Magnetization steps of spins 5/2 on a singly bridged pair of triangles

All 6 sites have spin s = 5/2. H = Σ J Sᵢ·Sⱼ over 7 bonds:
J = 1 on 1–2, 1–3, 2–3, 3–4, 4–5, 4–6, 5–6
Bound the lowest energy E(S) of each total spin. With M the total Sᶻ, which M are provably the ground state's in H − hM?

Bounds on E(S) are rounded outwards (lower ones down, upper ones up), and the largest ε is rounded up. Gaps, steps and percentages come from the printed numbers.

The polarized state has E(15) = 7×6.25 = 43.75. A magnon Σ uᵢS⁻ᵢ lowers this by ε if εuᵢ = Σⱼ J sⱼ(uᵢ − uⱼ). Here Σⱼ J sⱼ is 5 on {1,2,5,6} and 7.5 on {3,4}, which leads to ε(ε − 15/2)³(ε² − (25/2)ε + 25/2) = 0. The largest ε is the top root of ε² − (25/2)ε + 25/2, just under 11.4039. With each spin split into 2s spins 1/2, magnons are bosons whose hard cores and SᶻSᶻ repulsion (J > 0) only raise the energy, so E(15 − k) ≥ 43.75 − 11.4039k, and ε is the saturation field.

For S = 10, split H − 5.5M into solvable pieces, whose minima add up to a lower bound. S(A) sums the spins on the sites A, and a ⊗ b → c gives the sizes of two spins and of their sum. M′ is a piece's own M:
  S₃·S₄ is least at 5/2 ⊗ 5/2 → 0: −8.75
  0.5 S(1,2,3)² − 5.5M′ is least at spin 9/2: 0.5×24.75 − 5.5×(9/2) = −12.375; likewise S(4,5,6)²
The pieces' fields total 5.5 on every site. Subtract the squares' s(s+1) terms, 26.25. The sum is −8.75 − 2×12.375 − 26.25 = −59.75, so at M = S, E(S) ≥ −59.75 + 5.5S.

A moment bound minimizes ⟨H⟩ requiring only ⟨O†O⟩ ≥ 0 for spin polynomials O of a given degree (at degree 3, scalars and vectors on connected sites), and that S² acts as S(S+1) in the moments used. From degree 2 it also uses two facts about a sector's lowest state: ⟨[H, Sᵢ·Sⱼ×Sₖ]⟩ = 0, and ⟨[O, [H, O]]⟩ ≥ 0 for O = Σ c Sᵢ·Sⱼ. At S = 10 the sizes are 5 (<0.1 s), 33 (<0.1 s) and 83 (<0.1 s) moments. Certified bounds on E(S), with the pieces retuned for each S:
S | multiplets | magnons ≥ | pieces ≥ | degree 1 ≥ | degree 2 ≥ | degree 3 ≥ | trial ≤
14 | 5 | 32.346 | 31.250 | 23.129 | 32.304 | 32.346 | 32.347
13 | 15 | 20.942 | 19.750 | 13.782 | 21.952 | 22.041 | 22.043
12 | 35 | 9.538 | 10.250 | 5.561 | 12.704 | 12.849 | 12.853
11 | 70 | −1.866 | 1.750 | −1.526 | 4.574 | 4.787 | 4.793
10 | 126 | −13.270 | −4.750 | −7.483 | −2.427 | −2.129 | −2.119
9 | 204 | −24.674 | −10.250 | −12.501 | −8.208 | −7.883 | −7.866
8 | 300 | −36.078 | −14.750 | −17.001 | −13.027 | −12.700 | −12.570
7 | 405 | −47.482 | −19.250 | −21.001 | −17.202 | −16.940 | −16.821
6 | 505 | −58.886 | −22.750 | −24.501 | −20.831 | −20.629 | −20.561
5 | 581 | −70.289 | −26.250 | −27.501 | −23.942 | −23.769 | −23.749
4 | 609 | −81.693 | −28.750 | −30.001 | −26.534 | −26.382 | −26.313
3 | 575 | −93.097 | −31.250 | −32.001 | −28.602 | −28.476 | −28.426
2 | 475 | −104.501 | −32.750 | −33.501 | −30.140 | −30.050 | −30.018
1 | 315 | −115.905 | −34.250 | −34.501 | −31.153 | −31.103 | −31.013
0 | 111 | −127.309 | −34.250 | −35.001 | −31.654 | −31.629 | −31.594

Relative to the spectrum's width, about 43.75 + 31.594 = 75.344, the worst gaps to the trial energies are 127% for magnons (at S = 0), 4.3% for pieces (at S = 1), 12% for degree 1 (at S = 14), 0.61% for degree 2 (at S = 8) and 0.17% for degree 3 (at S = 8).

M = S is lowest wherever its trial energy − hS is below the lower bound − hS′ of every other spin S′. That proves these steps below saturation:
  M = 0 between h = 0 and −31.103 + 31.594 = 0.491
  M = 1 between h = −31.013 + 31.629 = 0.616 and −30.05 + 31.013 = 0.963
  M = 2 between h = −30.018 + 31.103 = 1.085 and −28.476 + 30.018 = 1.542
  M = 3 between h = −28.426 + 30.05 = 1.624 and −26.382 + 28.426 = 2.044
  M = 4 between h = −26.313 + 28.476 = 2.163 and −23.769 + 26.313 = 2.544
  M = 5 between h = −23.749 + 26.382 = 2.633 and −20.629 + 23.749 = 3.12
  M = 6 between h = −20.561 + 23.769 = 3.208 and −16.94 + 20.561 = 3.621
  M = 7 between h = −16.821 + 20.629 = 3.808 and −12.7 + 16.821 = 4.121
  M = 8 between h = −12.57 + 16.94 = 4.37 and −7.883 + 12.57 = 4.687
  M = 9 between h = −7.866 + 12.7 = 4.834 and −2.129 + 7.866 = 5.737
  M = 10 between h = −2.119 + 7.883 = 5.764 and 4.787 + 2.119 = 6.906
  M = 11 between h = 4.793 + 2.129 = 6.922 and 12.849 − 4.793 = 8.056
  M = 12 between h = 12.853 − 4.787 = 8.066 and 22.041 − 12.853 = 9.188
  M = 13 between h = 22.043 − 12.849 = 9.194 and 32.346 − 22.043 = 10.303
  M = 14 between h = 32.347 − 22.041 = 10.306 and 43.75 − 32.347 = 11.403
The widest of these, at 2/3 of the full M, spans 10% of the saturation field.